Inner projections for two charged anyons with statistics parameter 1/4 in a trap

Two anyons in a plane gain the phase exp(iπα), α = 1/4, on exchange, and their wavefunction vanishes at contact. They have H = ½(p₁² + p₂² + r₁² + r₂²) + V in oscillator units, with V = 3/r at distance r. E is the lowest level with relative angular momentum −2 + α and an unexcited centre of mass.

Bounds are rounded outwards (lower ones down, upper ones up). Gaps come from the printed numbers.

Write the state as f(r) times the free r^(7/4) exp(−r²/4). On f, H = 15/4 + K + V, and means ⟨…⟩ have the weight r^(9/2) exp(−r²/2). Here Krᵏ = k rᵏ − k(k + 7/2) rᵏ⁻², so Kr = −(9/2)/r + r and Kr² = −11 + 2r². Its levels are 0, 2, 4, … ⟨Krᵏ⟩ = 0 and ⟨r⟩ = μ = √2 Γ(13/4)/Γ(11/4) ≈ 2.241535 give ⟨r⁻¹⟩ = (2/9)μ, ⟨r²⟩ = 11/2, ⟨r³⟩ = (13/2)μ, ⟨r⁴⟩ = 165/4 and ⟨r⁵⟩ = (221/4)μ.

Schwarz's inequality gives V ≥ |g⟩⟨g|/⟨g²/V⟩ for any g. Choosing g = (K − ε)f makes this weaker repulsion solvable: it lifts as many of K's levels above ε as the quadratic form G = ⟨fg⟩ + ⟨g²/V⟩ has negative directions. Try f = 1 + (2/3)r, with Kf = −3/r + (2/3)r and 1/V = r/3:
⟨f²⟩ = ⟨1 + (4/3)r + (4/9)r²⟩ = 1 + (4/3)μ + 22/9 = 31/9 + (4/3)μ
⟨f Kf⟩ = ⟨−3/r − 2 + (2/3)r + (4/9)r²⟩ = −(2/3)μ − 2 + (2/3)μ + 22/9 = 4/9
⟨rf²⟩ = ⟨r + (4/3)r² + (4/9)r³⟩ = μ + 22/3 + (26/9)μ = 22/3 + (35/9)μ
⟨rf Kf⟩ = ⟨−3 − 2r + (2/3)r² + (4/9)r³⟩ = −3 − 2μ + 11/3 + (26/9)μ = 2/3 + (8/9)μ
⟨r(Kf)²⟩ = ⟨9/r − 4r + (4/9)r³⟩ = 2μ − 4μ + (26/9)μ = (8/9)μ.
So G ≈ 1.1086 − 8.2059ε + 5.3501ε², negative from 0.150 to 1.384. Hence E − 15/4 ≥ 1.384. This f has the exact cusp, so (K + V)f = 2 + (2/3)r, with mean 1.38773 and variance 0.00511. Temple's bound with the free level 2 is 1.379.

At ε = 1.385, one level must be lifted:
f = 1 + 0.71r + 0.038r²
g = −3.195/r − 1.803 − 0.27335r + 0.02337r²
⟨fg⟩ ≈ ⟨−3.195/r − 4.07145 − 1.67489r − 0.239223r² + 0.0062054r³ + 0.00088806r⁴⟩ ≈ −10.6059
⟨g²/V⟩ ≈ ⟨3.40268/r + 3.84039 + 1.66584r + 0.278789r² − 0.003184r³ − 0.00425879r⁴ + 0.000182052r⁵⟩ ≈ 10.6032.
G ≈ −0.0027 < 0, so E − 15/4 ≥ 1.385. Bazley's projection on 1, 2, 4, 8 and 16 of K's eigenfunctions gives 1.338, 1.374, 1.3828, 1.38477 and 1.38521.

Building f from the first n of 1, r, r², …, with Rayleigh–Ritz in the same, encloses E − 15/4. Gaps are relative to V's shift of this level, about 1.39.
n | lower | upper | gap | time
2 | 1.38473 | 1.38567 | 0.068% | 6 ms
3 | 1.3853363 | 1.3853423 | 0.00043% | 7 ms
4 | 1.38534088 | 1.38534102 | 1.0×10⁻⁵% | 10 ms
6 | 1.38534099609 | 1.38534099629 | 1.4×10⁻⁸% | 20 ms
So 5.13534099609 ≤ E ≤ 5.13534099629.